Weighted cluster bounds for the attractive Hubbard model on a two-dimensional net with triangles, hexagons and two sites per cell at n = 11/8

Spin-½ electrons move on an infinite two-dimensional lattice with sites A and B in each cell. Each cell's bonds, with the far end's cell offset in brackets, are of three types:
  α: A–B, A–B(1,1)
  β: A–A(0,1)
  γ: B–B(1,1)
Each site has four bonds.

  H = −Σ_bonds t T_ij + Σ_sites U d_i,

with T_ij = Σ_σ (c†_iσ c_jσ + h.c.), n_i = n_i↑ + n_i↓ and d_i = n_i↑ n_i↓. Here t = 1 and U = −4. There are n = 11/8 electrons per site, or 11/4 per cell, and e is the ground-state energy per site. How well do clusters of 2 to 8 sites, and stars, bound e from below?

Bounds are rounded outwards (lower ones down, upper ones up), and levels are rounded down unless marked “about”. Unless stated otherwise, gaps and percentages come from the printed numbers.

Single bonds. Sharing each site's terms equally among its bonds writes H − μ Σ n_i, with μ = 1.1, as a sum of two-site operators h.
  α, 2 per cell (1 = A, 2 = B): h = −T_12 − (d_1 + d_2) − 0.275(n_1 + n_2). With N = 0 to 4 electrons the lowest levels are 0, −1.275, −1.05 − 0.5√17 ≥ −3.1116, −2.825 and −3.1.
  β, 1 per cell (1 = A, 2 = A): the same h as α.
  γ, 1 per cell (1 = B, 2 = B): the same h as α.
A cell has ⟨Σ n_i⟩ = 2.75, so e ≥ [2 × (−3.1116) − 3.1116 − 3.1116 + 1.1 × 2.75]/2 = −4.7107.

Stars. Give each site its own terms, with μ = −1.6, and half of each of its bonds. Its neighbours then enter through a single orbital 2, with hopping ½√(Σt²).
  A: Σt² = 4 × 1², so h = −T_12 − 4 d_1 + 1.6 n_1, with lowest levels 0, 0.8 − 0.2√41 ≥ −0.4807, −1.7242, 0.4 − 0.2√61 ≥ −1.1621 and −0.8 for N = 0 to 4.
  B: Σt² = 4 × 1², so h = −T_12 − 4 d_1 + 1.6 n_1, with lowest levels 0, 0.8 − 0.2√41 ≥ −0.4807, −1.7242, 0.4 − 0.2√61 ≥ −1.1621 and −0.8 for N = 0 to 4.
So e ≥ [−1.7242 − 1.7242 − 1.6 × 2.75]/2 = −3.9242.

Upper bounds come from trial states. Uncorrelated sites, filled at random so as to minimize just the on-site terms, have energy −2.75. A BCS state (on-site pair amplitudes up to 0.35) gives e ≤ −3.3961. Separate strips holding 7/8 of the bonds, in matrix-product states of bond dimension 120, give e ≤ −3.3600. A gap is the distance from a lower bound to −3.3961, relative to the energy −2.75 + 3.3961 = 0.6461 gained over the uncorrelated sites.

Anderson's clusters. Averaging a ground state over the lattice's symmetries keeps its energy and gives equivalent terms equal means. So if a cluster operator h has the same total coefficient, for each type of term, as one cell of H − μ Σ n_i, then 2e − 2.75μ = ⟨h⟩, which is at least the lowest level λ of h over all sectors of particle number and Sᶻ. Each bound has its own best μ, and a cluster's means refer to a mixture of the lowest states of h with the right density. Several clusters (I, II, …) may share h, and then their λ add. In equal sharing, each of them counts once for every symmetric copy that it has per cell. The table gives the lower bound on e when each total is shared equally, and when the shares are optimized. Sites are named by position, so B10 is site B of cell (1,0).
row | sites | shape | bonds | largest sector | equal weights | optimized | gap | seconds
(a) | A00 B00 B11; A00 B00 A01 | triangle; path | 2α 1γ; 1α 1β | 9 | −4.6526 | −3.9246 | 82% | 0.1
(b) | A00 B00 A01 B11 | triangle, one dangling site | 2α 1β 1γ | 36 | −3.9292 | −3.8332 | 68% | 0.1
(c) | A00 B00 A01 B01 B11 | triangle, two dangling sites | 3α 1β 1γ | 100 | −4.0315 | −3.8101 | 64% | 0.2
(d) | A00 A01 B01 A02 B12 | triangle, two dangling sites | 2α 2β 1γ | 100 | −4.0277 | −3.7018 | 47% | 0.1
(e) | A00 B00 A01 B01 B11 B12 | two triangles | 4α 1β 2γ | 400 | −3.7853 | −3.7853 | 60% | 0.2
(f) | A00 B00 A01 A11 B11 B22 | two triangles, one dangling site | 4α 1β 2γ | 400 | −3.9972 | −3.7876 | 61% | 0.7
(g) | A00 B00 A01 B01 A11 B11 B12 | two triangles, one dangling site | 5α 1β 2γ | 1225 | −4.0685 | −3.7745 | 59% | 2
(h) | A00 B00 A10 A11 B11 A12 B22 | two triangles, two dangling sites | 4α 2β 2γ | 1225 | −3.9054 | −3.6416 | 38% | 2
(i) | A00 B00 A01 B01 A11 B11 A12 B12 | two triangles, 6-ring | 6α 2β 2γ | 4900 | −3.8294 | −3.7650 | 57% | 11
(j) | A00 B00 A10 A11 B11 A22 B22 B33 | three triangles, one dangling site | 6α 1β 3γ | 4900 | −4.0310 | −3.7682 | 58% | 11
With equal weights (c), (d), (f), (g), (h), (i) and (j) each lose to some smaller cluster. Optimized, (d) with 5 sites beats every equal-weight row.

Number the sites as listed, from 1. Row (a) has bonds α 12 13, γ 23 in I and α 12, β 13 in II. Its optimized weights, at μ = −0.45, round to
  h on I = −1.73(T_12 + T_13)/2 − T_23 + 0.25 d_1 − 4.02(d_2 + d_3)/2 − 0.78 n_1 + 0.43(n_2 + n_3)/2.
  h on II = −0.27 T_12 − T_13 − 2.79 d_1 − 1.46 d_3 + 0.02 d_2 + 0.91 n_1 + 0.32 n_3 + 0.02 n_2.
With 0, 1, 2, … electrons the lowest levels are about 0.00, −2.01, −4.38, −4.27, −4.472, −4.475, −4.470 on I; 0.00, −0.48, −2.144, −2.140, −2.140, −1.83, −1.73 on II. The proved minima give e ≥ [−4.4746 − 2.1440 − 0.45 × 2.75]/2 ≥ −3.9281. A separate certificate, not shown, has less rounded coefficients, and its own minima over all particle numbers give −3.9246.

Row (c) has bonds α 12 15 34, β 13, γ 25. Its optimized weights, at μ = −0.63, round to
  h = −1.83(T_12 + T_15)/2 − 0.17 T_34 − T_13 − T_25 − 2.97 d_1 − 1.03 d_3 − 4.03(d_2 + d_5)/2 + 0.03 d_4 + 0.58 n_1 + 0.05 n_3 + 0.65(n_2 + n_5)/2 − 0.02 n_4.
The levels are about 0.00, −1.68, −4.28, −4.78, −5.861, −5.881, −5.887, −5.886, −5.888, −5.55, −5.48. The proved minimum gives e ≥ [−5.8885 − 0.63 × 2.75]/2 = −3.8105. A separate certificate with less rounded coefficients gives −3.8101.

Row (d) has bonds α 23 25, β 12 24, γ 35. Its optimized weights, at μ = −0.64, round to
  h = −2(T_23 + T_25)/2 − (T_12 + T_24)/2 − T_35 − 0.63(d_1 + d_4)/2 − 3.37 d_2 − 4(d_3 + d_5)/2 + 0.64 n_2 + 0.64(n_3 + n_5)/2.
The levels are about 0.00, −1.67, −4.39, −4.67, −5.36, −5.41, −5.645, −5.41, −5.642, −5.39, −5.44. The proved minimum gives e ≥ [−5.6448 − 0.64 × 2.75]/2 = −3.7024. A separate certificate with less rounded coefficients gives −3.7018.

Row (h) has bonds α 12 15 45 47, β 34 46, γ 25 57. In its certificate, at μ = −0.81, h is the sum over rows of the coefficient times the average of the operators.
operators | equal share | mean at equal shares (uncertified) | optimized coefficient, rounded
T_ij on α bonds, total −2:
  T_12 | 1/4 | 0.15 | −0.16
  T_15 | 1/4 | 0.98 | −0.3
  T_45 | 1/4 | 0.64 | −0.86
  T_47 | 1/4 | 0.89 | −0.68
T_ij on γ bonds, total −1:
  T_25 | 1/2 | 0.59 | −0.35
  T_57 | 1/2 | 1.04 | −0.65
d_i on A, total −4:
  d_1 | 1/4 | 0.68 | 0.06
  d_3, d_6 | 1/2 | 0.79 | −0.74
  d_4 | 1/4 | 0.19 | −3.32
d_i on B, total −4:
  d_2 | 1/3 | 0.82 | −0.13
  d_5 | 1/3 | 0.23 | −2.77
  d_7 | 1/3 | 0.56 | −1.1
n_i on A, total 0.81:
  n_1 | 1/4 | 1.51 | −0.17
  n_3, n_6 | 1/2 | 1.75 | 0.14
  n_4 | 1/4 | 0.77 | 0.84
n_i on B, total 0.81:
  n_2 | 1/3 | 1.74 | −0.1
  n_5 | 1/3 | 0.79 | 0.75
  n_7 | 1/3 | 1.40 | 0.16
The terms that leave no choice add −(T_34 + T_46)/2.
The levels are about 0.00, −1.11, −3.23, −3.69, −4.38, −4.56, −4.86, −4.86, −5.060, −5.057, −5.055, −5.048, −5.044, −4.77, −4.76. The proved minimum gives e ≥ [−5.0599 − 0.81 × 2.75]/2 = −3.6437. A separate certificate with less rounded coefficients gives −3.6416. Equal weights let ⟨n_3⟩ exceed ⟨n_4⟩ by 0.98, and the optimum brings both to about 1.42.

Reweighting (h) gains 0.2638, or 52% of its gap at equal weights. By the unrounded bounds of separate runs, reweighting only d_i gives 72% of that gain, only n_i gives 63% and only T_ij gives 8%. Reweighting all but d_i gives 66%, all but n_i gives 84% and all but T_ij gives 83%.

The gap 0.2455 of (h) splits among the terms of H by the difference of their uncertified means:
term | coefficient per site | mean in the bound | in the best trial state | part of the gap
T_ij on α bonds | −1 | 0.5004 | 0.4772 | 0.0232
T_ij on β bonds | −0.5 | 1.0050 | 0.6318 | 0.1866
T_ij on γ bonds | −0.5 | 0.7388 | 0.5379 | 0.1005
d_i on A | −2 | 0.5805 | 0.5909 | −0.0208
d_i on B | −2 | 0.5541 | 0.5761 | −0.0440

Result: −3.6416 ≤ e ≤ −3.3961, a gap of 38%. The lower bound comes from the separate certificate for row (h).